Barta bounds for the 2pσ level of CaH²⁰⁺ at R = 0.8

An electron in ℝ³ has H = −½Δ − 20/r_A − 1/r_B in atomic units, with A and B fixed 0.8 apart. With ξ = (r_A+r_B)/0.8 and η = (r_B−r_A)/0.8, 2pσ is f(ξ)g(η), where f has no node and g has one node. We enclose its energy E without any integral.

Bounds are rounded outwards (lower ones down, upper ones up). Gaps come from the printed bounds.

For E = −(25/8)p², 2r_Ar_B(H−E) acts on fg as the sum of
X = −(ξ²−1)∂² − 2ξ∂ + p²(ξ²−1) − 16.8ξ and Y = −(1−η²)∂² + 2η∂ + p²(1−η²) − 15.2η.
X's lowest eigenvalue α and Y's second β grow with p and cancel at 2pσ, so α + β ≥ 0 at some p proves E ≥ −(25/8)p². Barta's inequality, applied between the nodes, keeps them within the ranges of Xf/f and Yg/g for trial functions with the right numbers of nodes. These ratios have poles unless Xf and Yg vanish at the nodes.

From below, take p = 4.08, t = (ξ−1)/(ξ+1) in [0,1), and f = (ξ+1)^(1.059) e^(−4.08ξ)h(t). Then Xf/f has the term (8.16×2.059 − 16.8)ξ ≥ 0.00144, and the rest is −9.7004 − 1.1215t − [t(1−t)²h″ + (1 − 16.202t − 1.118t²)h′]/h. Put h = exp(∫v dt) with v = 0.069. That makes the rest
−9.7694 − 0.0083t + 0.0867t² − 0.0048t³,
whose turning and end values are −9.7694 at t = 0, −9.7696 at 0.05 and −9.6958 at 1. Adding the ξ term's 0.00144, α ≥ −9.769.
Put g = (η−0.883)exp(∫v dη) with v = ℓ + (η−0.883)(0.196 − 0.226η), where ℓ ≈ 4.0080 has the least degree that makes Yg vanish at 0.883. Then Yg/g = 16.6464 − 15.2η − 16.6464η² − (1−η²)(15.1020 + 2.5819η − 1.5769η² − 0.1788η³ + 0.0511η⁴) + 2η(3.8349 + 0.3956η − 0.226η²) − (−8.6861 − 8.4679η − 0.392η² + 0.452η³), the last bracket coming from differentiating the factor (η−0.883). That is
10.2304 − 1.6441η + 1.2157η² + 1.8566η³ − 1.6280η⁴ − 0.1788η⁵ + 0.0511η⁶,
whose turning and end values are 9.8354 at η = −1, 11.0602 at −0.58, 9.8360 at 0.46, 9.9434 at 0.88 and 9.9029 at 1. So β ≥ 9.835, α + β ≥ 0.066, and E ≥ −(25/8)(4.08)² ≥ −52.02. Here and below, coefficients are shown rounded, but each step and value uses the exact ones.

From above, take p = 4.05, and f = (ξ+1)^(1.074) e^(−4.05ξ)h(t). Then Xf/f has the term (8.1×2.074 − 16.8)ξ ≤ −0.0006, and the rest is −9.7734 − 1.1535t − [t(1−t)²h″ + (1 − 16.052t − 1.148t²)h′]/h. Put h = exp(∫v dt) with v = 0.067. That makes the rest
−9.8404 − 0.0825t + 0.0859t² − 0.0045t³,
whose turning and end values are −9.8404 at t = 0, −9.8607 at 0.50 and −9.8415 at 1. Adding the ξ term's −0.0006, α ≤ −9.841.
Put g = (η−0.882)exp(∫v dη) with v = ℓ + (η−0.882)(0.056 − 0.026η), where ℓ ≈ 3.9716 has the least degree that makes Yg vanish at 0.882. Then Yg/g = 16.4025 − 15.2η − 16.4025η² − (1−η²)(15.4628 + 0.5672η − 0.1977η² − 0.0041η³ + 0.0007η⁴) + 2η(3.9222 + 0.0789η − 0.026η²) − (−8.8939 − 7.9952η − 0.112η² + 0.052η³)
= 9.8337 + 0.0725η − 0.4722η² + 0.4673η³ − 0.1984η⁴ − 0.0041η⁵ + 0.0007η⁶,
whose turning and end values are 8.6281 at η = −1, 9.8367 at 0.09 and 9.6995 at 1. So β ≤ 9.837, α + β ≤ −0.004, and E ≤ −(25/8)(4.05)² ≤ −51.25.

At p = 4.08, α's floor −9.769 becomes −10.83 without the coefficient 0.069. At p = 4.08, β's floor 9.835 becomes 2.20 with the node 0.883 at 0.833, −18.50 with the node 0.883 at 0.933, 9.09 without the coefficient 0.196 and 8.98 without the coefficient −0.226. Without (ξ+1)^(1.059), Xf/f would fall like −8.64ξ and give no bound.

Tuning p, the nodes and the polynomials in the two exponents, of the listed degrees in t and η, gives these bounds on E. It starts from a fit to the finite-difference results below. The slack is how far the floors lie under α and β at the true p.
degrees | lower | upper | gap/(−E) | slack under α, β | time
0, 1 | −70.5 | −51.1 | 38% | 1, 1 | 40 ms
0, 2 | −56.7 | −51.2 | 11% | 1, 0.3 | 70 ms
1, 3 | −51.71 | −51.49 | 0.43% | 0.0003, 0.05 | 90 ms
1, 4 | −51.564 | −51.500 | 0.12% | 0.0003, 0.01 | 90 ms
2, 5 | −51.5277 | −51.5177 | 0.019% | 2×10⁻⁵, 0.002 | 0.1 s
3, 7 | −51.51964 | −51.51875 | 0.0017% | <10⁻⁶, 0.0002 | 0.2 s
4, 9 | −51.519028 | −51.518946 | 0.00016% | <10⁻⁶, 1×10⁻⁵ | 0.3 s

Finite differences, uncertified, give E ≈ −51.5190 and α = −β ≈ −9.819, with g vanishing at η ≈ 0.883.